The spin of four strongly repelling electrons on a seven-site cluster with 12 bonds

The seven sites have one orbital each, and the 12 bonds are 1–2–…–7, 1–4, 1–6, 2–6, 3–5, 3–6 and 4–6. The Hamiltonian is H = −t Σ hᵢⱼ + U Σ nᵢ↑nᵢ↓, where hᵢⱼ = Σσ (c†ᵢσ cⱼσ + h.c.) hops along a bond. Here t = −1, so energies are in units of |t|.

This finite Hubbard model holds four electrons, and E(S) is its lowest energy with total spin S. Which spin does the ground state have at large U, and from which U on can that be proved?

Each U that suffices for the proof is rounded up, as are bounds marked ≤. Ratios come from the printed numbers.

The one-electron levels are −2, −1.8209, −1.1075, 0, 0.3555, 0.7251 and 3.8478. The fully polarized state fills the lowest four, for an energy of −4.9284 at any U. Let T be the hopping, P project on states with no doubly occupied site, and Q = 1 − P. At U = ∞ only PTP is left.

S | multiplets in P | in Q | lowest of T | lowest of PTP
0 | 70 | 126 | −7.6418 | −5.0032
1 | 105 | 105 | −6.9284 | −5.2036
2 | 35 | 0 | −4.9284 | −4.9284

The triplet wins at U = ∞, and since that state feels no repulsion, its energy E* ≈ −5.2036 is an upper bound at every U. For another spin, let γ be the height of PTP above E*, and κ the depth of T below E*, so that Q(H − E*)Q ≥ U − κ. With B = QTP, the Schur complement shows that this spin lies above E* once U > κ + ‖B(PTP − E*)⁻¹B†‖, and more crudely once U > κ + ‖B‖²/γ. For S = 0 the crude value is about 2.4382 + 21.92/0.2004. Keeping all of QHQ gives the exact U at which the spin passes E*. Each value is rounded up and verified (0.03 s in all), and covers every larger U. S = 2 has no states in Q, and stays above E*.

S | κ | γ | ‖B‖² | U that suffices: crude | with the resolvent | with all of QHQ
0 | 2.4382 | 0.2004 | 21.92 | 112 | 34.4 | 29.3

So the ground state is a triplet for every U ≥ 29.3. The crude test asks for 3.8 times that, and the resolvent for 1.17 times. The triplet's own energy is lower at finite U, and an upper bound found at one U holds for all smaller U. Using it in place of E* extends the proof a step at a time.

from U | E(1) ≤ | first other spin to reach it | proved down to U
29.3 | −5.3553 | 0 | 16.2
16.2 | −5.4674 | 0 | 12
12 | −5.5483 | 0 | 10.1
10.1 | −5.6033 | 0 | 8.96
8.96 | −5.6453 | 0 | 8.28
8.28 | −5.6747 | 0 | 7.85
7.85 | −5.6953 | 0 | 7.57

Together these prove S = 1 for all U ≥ 7.57, and one more step would gain under 3%. Uncertified values of E(S) − E*, for the spins that depend on U, are:

U | S = 0 | S = 1
1 | −1.845 | −1.377
2 | −1.425 | −1.121
5 | −0.755 | −0.687
10 | −0.345 | −0.403
20 | −0.088 | −0.217
50 | 0.082 | −0.091
100 | 0.141 | −0.046

Other electron numbers N < 7 go the same way. Near ties at U = ∞ are left undecided.

N | E* | other S | κ | γ | ‖B‖² | U with the resolvent | with all of QHQ
2 | −3.8209 (S = 1) | 0 | 0.1791 | 0.2253 | 16.59 | 4.84 | 0.84
3 | −4.9284 (S = 3/2) | 1/2 | 0.8925 | 0.2732 | 17.97 | 14.7 | 10.5
5 | −4.8094 (S = 1/2) | 3/2 | 2.1190 | 0.0187 | 18.69 | 244 | 240
5 | the same | 5/2 | −0.2365 | 0.2365 | 0.00 | 0 | 0
6 | −3.848 (S = 2 or 3, within 0.01) | – | – | – | – | – | –